Spin conditions in density-matrix bounds: NiN⁺, (12e, 8o)

The bond length is set to 1.59 Å. H is the Coulomb Hamiltonian of 12 electrons in the 8 natural orbitals of a CASSCF/def2-SVP solution, averaged equally over ³B₂ and ⁵A₁, with 11 inner orbitals (7 a₁, 2 b₁, 2 b₂) kept full. This finite model is defined by its integrals in double precision, and its lower bounds say nothing about the continuum.

Orbitals (C2v labels; main atomic weights):
1 (a₁): Ni 3dδ
2 (b₂): π; Ni 3d 83%, N 2p 17%
3 (a₁): σ; Ni 3d 59%, N 2p 28%
4 (b₁): π; Ni 3d 73%, N 2p 27%
5 (a₂): Ni 3dδ
6 (a₁): σ*; N 2p 63%, Ni 3d 31%
7 (b₂): π*; N 2p 81%, Ni 3d 17%
8 (b₁): π*; N 2p 71%, Ni 3d 27%

The determinant Φ with occupations |22222110⟩ and unpaired spins up lies at −1560.3858 hartree. E is H's lowest triplet eigenvalue, in millihartree (mEh) from there, and −E will be called the correlation energy. How much does each way of imposing the spin tighten the lower bound, and can the bounds order the triplet and the quintet of this H?

Energy bounds are rounded outwards (lower ones down, upper ones up). The gaps and percentages that follow come from the printed numbers.

⟨H⟩ is linear in the one- and two-electron density matrices (the moments), so its minimum under conditions that every state obeys is a lower bound, here certified in interval arithmetic. The minimizing moments are called the optimum. With annihilators a, occupations n = a†a and their total N, ⟨B†B⟩ ≥ 0 for any linear combination B of monomials aa (D), a†a† (Q) or a†a (G). For aaa (T1) or a†aa (T2), the three-electron terms cancel in ⟨B†B + BB†⟩ ≥ 0. T2′ is ⟨B†B + CC†⟩ ≥ 0, where C is of type a†aa and B adds single annihilators to it.

Full CI (96 ³B₂ functions) gives a state Ψ with the leading weights |22222110⟩ 0.701, |22212111⟩ 0.068, |22202112⟩ 0.060, |22112211⟩ 0.030, |21122220⟩ 0.026, |21212121⟩ 0.026 and occupations 1.987, 1.891, 1.902, 1.699, 1.978, 1.109, 1.100, 0.333. Another triplet lies only about 4.0 mEh higher, so an optimum may resemble a mixture of states more than Ψ. Ψ proves E ≤ −269.78 and is numerically exact, so a lower bound's gap to that is its own slack. The lowest singlet (¹A₁, led by |22222200⟩ 0.568, |21222210⟩ 0.141) is at most −258.6 and the lowest quintet (⁵A₁, led by |22221111⟩ 0.861, |22211112⟩ 0.030) is at most −261.53.

With only ⟨X(N − 12)⟩ = 0, for X = 1 or a†a, every spin is admitted. ⟨X(S_z − 1)⟩ = 0 admits every S ≥ 1. ⟨S²⟩ = 2 on spin-averaged moments admits mixtures, such as 2/3 singlet and 1/3 quintet (2/3×0 + 1/3×6 = 2). Those trial states give 2/3×(−258.6) + 1/3×(−261.53) ≈ −259.6, which is above E, so this mixture does no harm. One can also fix ⟨S²⟩ together with any S_z of the triplet. In the top component, S_z = 1, which is Ψ's and has 7 ↑ and 5 ↓ electrons, ⟨S₋S₊⟩ = 2 − 1×2 = 0, so ⟨XS₊⟩ = 0 as well.

Lower bounds on E, with gaps over the correlation energy (– was not run):
imposed | moments | DQG | DQG+T1 | DQG+T1+T2′ | seconds | ⟨S²⟩ at DQG
no spin | 319 | −324.2 (20%) | −320.8 (19%) | −304.0 (13%) | 0.2/0.4/2.0 | 3.01
S², averaged | 319 | −318.9 (18%) | −317.7 (18%) | −300.8 (11%) | 0.2/0.3/1.8 | 2.00
S_z = 1 alone | 804 | −306.9 (14%) | −304.8 (13%) | – | 0.8/1.5 | 3.27
S², S_z = 0 | 804 | −317.9 (18%) | −316.8 (17%) | – | 0.7/1.2 | 2.00
S², S_z = 1, S₊ | 804 | −297.3 (10%) | −296.1 (9.8%) | −285.56 (5.8%) | 0.8/1.4/9.6 | 2.00

The top component closes 44% of the averaged DQG gap.

With S_z = 1 alone, the DQG optimum breaks ⟨XS₊⟩ = 0 for X = a†₈↓a₈↑.
term of XS₊ | Ψ | that optimum
a†₁↑a†₈↓a₈↑a₁↓ | −0.002 | 0.001
a†₂↑a†₈↓a₈↑a₂↓ | 0.004 | 0.006
a†₃↑a†₈↓a₈↑a₃↓ | 0.007 | 0.024
a†₄↑a†₈↓a₈↑a₄↓ | −0.051 | −0.011
a†₅↑a†₈↓a₈↑a₅↓ | −0.003 | 0.020
a†₆↑a†₈↓a₈↑a₆↓ | −0.001 | 0.090
a†₇↑a†₈↓a₈↑a₇↓ | 0.004 | 0.126
n₈↓ − n₈↑n₈↓ | 0.040 | 0.139
sum | −0.002 (0 before rounding) | 0.395

Even in the top component, the DQG optimum violates T1, for example on orbitals 4 [π] and 8 [π*]. Take B₁ = a₈↓a₄↓a₄↑ and B₂ = a₈↓a₈↑a₄↓ (braces are anticommutators).
rounded mean of | Ψ | DQG
{B₁†, B₁} = n₄↑n₄↓n₈↓ + (1−n₄↑)(1−n₄↓)(1−n₈↓) = 1 − n₄↑ − n₄↓ − n₈↓ + n₄↑n₄↓ + n₄↑n₈↓ + n₄↓n₈↓ | 0.011 | 0.002
{B₂†, B₂} = n₄↓n₈↑n₈↓ + (1−n₄↓)(1−n₈↑)(1−n₈↓) | 0.009 | −0.001
{B₁†, B₂} = −[n₄↓n₈↓ − (1−n₄↓)(1−n₈↓)]a†₄↑a₈↑ = (1 − n₄↓ − n₈↓)a†₄↑a₈↑ | −0.002 | −0.007
The last column's −0.001 for B₂ is already impossible, and the cross term makes it worse. For B = B₁ + B₂, ⟨B†B + BB†⟩ = 0.002 − 0.001 − 2×0.007 = −0.013, against 0.016 in Ψ. Alone, this 2×2 block gains next to nothing.

There too, the DQG optimum violates T2, for example on orbitals 2, 4 [π] and 7, 8 [π*]. Take B₁ = a†₂↓a₄↓a₄↑ and B₂ = a†₇↓a₈↓a₄↑.
rounded mean of | Ψ | DQG
{B₁†, B₁} = (1−n₂↓)n₄↑n₄↓ + n₂↓(1−n₄↑)(1−n₄↓) = n₂↓ − n₂↓n₄↑ − n₂↓n₄↓ + n₄↑n₄↓ | 0.118 | 0.150
{B₂†, B₂} = n₄↑(1−n₇↓)n₈↓ + (1−n₄↑)n₇↓(1−n₈↓) | 0.051 | 0.042
{B₁†, B₂} = [n₄↑ + (1−n₄↑)]a†₄↓a†₇↓a₈↓a₂↓ = a†₄↓a†₇↓a₈↓a₂↓ | −0.063 | −0.094
In the last column the cross term's size exceeds the Cauchy–Schwarz limit √(0.150×0.042) = 0.079. For B = B₁ + 2B₂, ⟨B†B + BB†⟩ = 0.150 + 4×0.042 − 4×0.094 = −0.058, against 0.070 in Ψ. Alone, this 2×2 block gains next to nothing.

With averaged moments, the DQG optimum violates T1, for example on orbitals 4 [π] and 8 [π*]. For B = a₈↓a₈↑a₄↑, {B†, B} = n₄↑n₈↑n₈↓ + (1−n₄↑)(1−n₈↑)(1−n₈↓) = 1 − n₄↑ − n₈↑ − n₈↓ + n₄↑n₈↑ + n₄↑n₈↓ + n₈↑n₈↓ has the mean 0.009 in the averaged Ψ, but −0.037 in that optimum.

The quintet is bounded with averaged moments and ⟨S²⟩ = 6. With the top component's bounds and the two trial energies, that encloses its height above the triplet.
conditions | quintet ≥ | at least | at most
DQG | −278.05 | −278.05 − (−269.78) = −8.27 | −261.53 − (−297.3) = 35.77
DQG+T1 | −278.05 | −278.05 − (−269.78) = −8.27 | −261.53 − (−296.1) = 34.57
DQG+T1+T2′ | −269.91 | −269.91 − (−269.78) = −0.13 | −261.53 − (−285.56) = 24.03
No rung decides the order.